The vertical singlet–triplet gap of CaH₃⁻, by partitioning

CaH₃⁻ is trigonal planar, in the yz plane with one bond along z. It has Ca–H = 2.13 Å. Ĥ is the Coulomb Hamiltonian of 6 electrons (18 more are frozen) in 7 orbitals: 4a₁′² 3e′⁴ of Hartree–Fock (RHF) in def2-TZVP, and the 4 virtual combinations closest to the ANO-RCC-MB space. Its rounded integrals define a finite-basis problem, not the continuum one. Energies are in mEh, with totals counted from E(RHF) = −678.453 Eh. The Fock levels are 4a₁′ −190 (64% on H), 3e′ −153 (73% on H), 3a₂″ 222 (100% on Ca), 5a₁′ 401 (65% on Ca) and 4e′ 423 (74% on Ca). Percentages are uncertified weights of orbitals on sets of like atoms and, below, of vectors in excitations i → a of the RHF determinant (only the largest are listed). The active orbitals are then relaxed to minimize the mean energy of the two states below (CASSCF), and keep their names.

Bound G = E(triplet) − E(singlet) between the lowest states of each spin in these orbitals (labels in C₂v), from growing sets of perturbatively selected configurations. Bounds are rounded outwards. Widths are taken from the printed bounds; other table entries, intermediate steps and diagnostics use unrounded values.

As an exception, the bounds on G come from the printed bounds on the two energies. The Ritz bound U is rounded up.

Each set starts from the heaviest configuration in its spin's lowest state, as found by an untimed diagonalization. The kept configurations give a Ritz bound U, with residual r. Replacing Ĥ's block among the others by anything smaller gives a lower bound, as a small Schur complement. Two choices are a flat floor q, and a scaled diagonal U + κ(D − U), with D each configuration's mean energy. The best q and κ are found from that whole block, and proved by Cholesky factorizations. For small r, the scaled bound is usually about U − e₂/κ, where e₂ = Σr²/(D − U) is the second-order correction.

The singlet (152 ¹A₁ states) starts from RHF's occupations. Its largest second-order terms are 10.6 (4a₁′ 3e′ → 5a₁′ 4e′), 7.98 (3e′² → 4e′²) and 6.22 (3e′² → 5a₁′ 4e′). With a residual norm of 203.88 and q = 260, the flat bound is 131.30 − √(128.70² + 203.88²) ≈ −109.9.
kept | ms | U | ‖r‖ | q | flat bound | e₂ | κ | scaled bound | state that limits κ
1 | 12 | 2.7 | 204 | 260 | −109.9 | 37.8 | 0.38 | −80.1 | 41% 3e′² → 3a₂″²
3 | 11 | −2.3 | 199 | 261 | −117.1 | 36.0 | 0.38 | −86.7 | 41% 3e′² → 3a₂″²
9 | 11 | −17.7 | 167 | 261 | −109.4 | 24.4 | 0.39 | −80.2 | 41% 3e′² → 3a₂″²
19 | 11 | −35.6 | 97.6 | 263 | −75.1 | 6.74 | 0.41 | −54.3 | 41% 3e′² → 3a₂″²
38 | 13 | −43.3 | 37.6 | 266 | −49.0 | 0.760 | 0.42 | −45.4 | 41% 3e′² → 3a₂″²
68 | 16 | −44.15 | 11.2 | 386 | −44.51 | 0.0727 | 0.51 | −44.32 | 19% 3e′² → 3a₂″²
With 38 kept, the scaled bound is 1.2 under the uncertified −44.239, and the flat one 4.8. Plain U − e₂ is no bound: with 1 kept it gives −35.1, above that −44.239.

The triplet (146 ³A₂ states) starts from 3e′ → 3a₂″. Its largest second-order terms are 10.1 (3e′² → 3a₂″ 4e′), 9.60 (4a₁′ 3e′ → 3a₂″ 5a₁′) and 8.92 (4a₁′ 3e′² → 3a₂″ 5a₁′ 4e′). With a residual norm of 217.56 and q = 366, the flat bound is 267.40 − √(98.60² + 217.56²) ≈ 28.5.
kept | ms | U | ‖r‖ | q | flat bound | e₂ | κ | scaled bound | state that limits κ
1 | 11 | 168.8 | 218 | 366 | 28.5 | 64.1 | 0.36 | 49.4 | 46% 3e′² → 3a₂″ 5a₁′
4 | 11 | 161.4 | 214 | 400 | 34.3 | 56.6 | 0.40 | 55.2 | 58% 4a₁′ 3e′ → 3a₂″ 5a₁′
8 | 11 | 144.8 | 197 | 508 | 56.5 | 43.0 | 0.49 | 68.0 | 12% 4a₁′ 3e′² → 3a₂″ 5a₁′²
23 | 12 | 130.5 | 172 | 605 | 69.0 | 29.1 | 0.52 | 74.5 | 13% 3e′³ → 3a₂″ 5a₁′ 4e′
39 | 12 | 109.0 | 109 | 753 | 89.4 | 9.30 | 0.62 | 92.9 | 49% 4a₁′ 3e′² → 3a₂″ 5a₁′²
66 | 15 | 101.2 | 68.0 | 793 | 93.5 | 3.00 | 0.68 | 96.3 | 50% 4a₁′ 3e′² → 3a₂″ 5a₁′²
With 39 kept, the scaled bound is 5.0 under the uncertified 97.908, and the flat one 8.5. Plain U − e₂ is no bound: with 1 kept it gives 104.7, above that 97.908. Ignoring the signs outside the kept 39, as Gershgorin's discs do, would cut κ from 0.62 to −0.08.

Factorizations show that no other symmetry of either spin in this space falls below its bound. Row by row, with the better lower bound, G lies in [46.7, 248.9], [57.5, 248.1], [85.7, 225.0], [110.1, 184.8], [136.2, 154.4] and [140.45, 145.52]. The last is [3.82, 3.96] eV, with a width of 3.6% of the uncertified |G| = 142.1 mEh. In this space the singlet is lower, as row 1 is the first to show.

Varying Ca–H, with new orbitals and about 45% kept:
Ca–H | singlet | energy | triplet | energy | G
1.90 Å | ¹A₁, 95% RHF's occupations | [−15.27, −15.15] | ³A₂, 90% 3e′ → 3a₂″ | [124.5, 128.6] | [139.65, 143.87]
2.13 Å | ¹A₁, 95% RHF's occupations | [−44.32, −44.15] | ³A₂, 89% 3e′ → 3a₂″ | [96.3, 101.2] | [140.45, 145.52]
2.50 Å | ¹A₁, 93% RHF's occupations | [−31.84, −31.52] | ³A₂, 85% 3e′ → 3a₂″ | [101.0, 108.7] | [132.52, 140.54]
2.90 Å | ¹A₁, 87% RHF's occupations | [19.4, 21.0] | ³A₁, 56% 3e′ → 5a₁′ | [120.1, 125.9] | [99.1, 106.5]
3.40 Å | ¹A₁, 78% RHF's occupations | [73.2, 78.5] | ³A₁, 54% 3e′ → 5a₁′ | [132.2, 143.3] | [53.7, 70.1]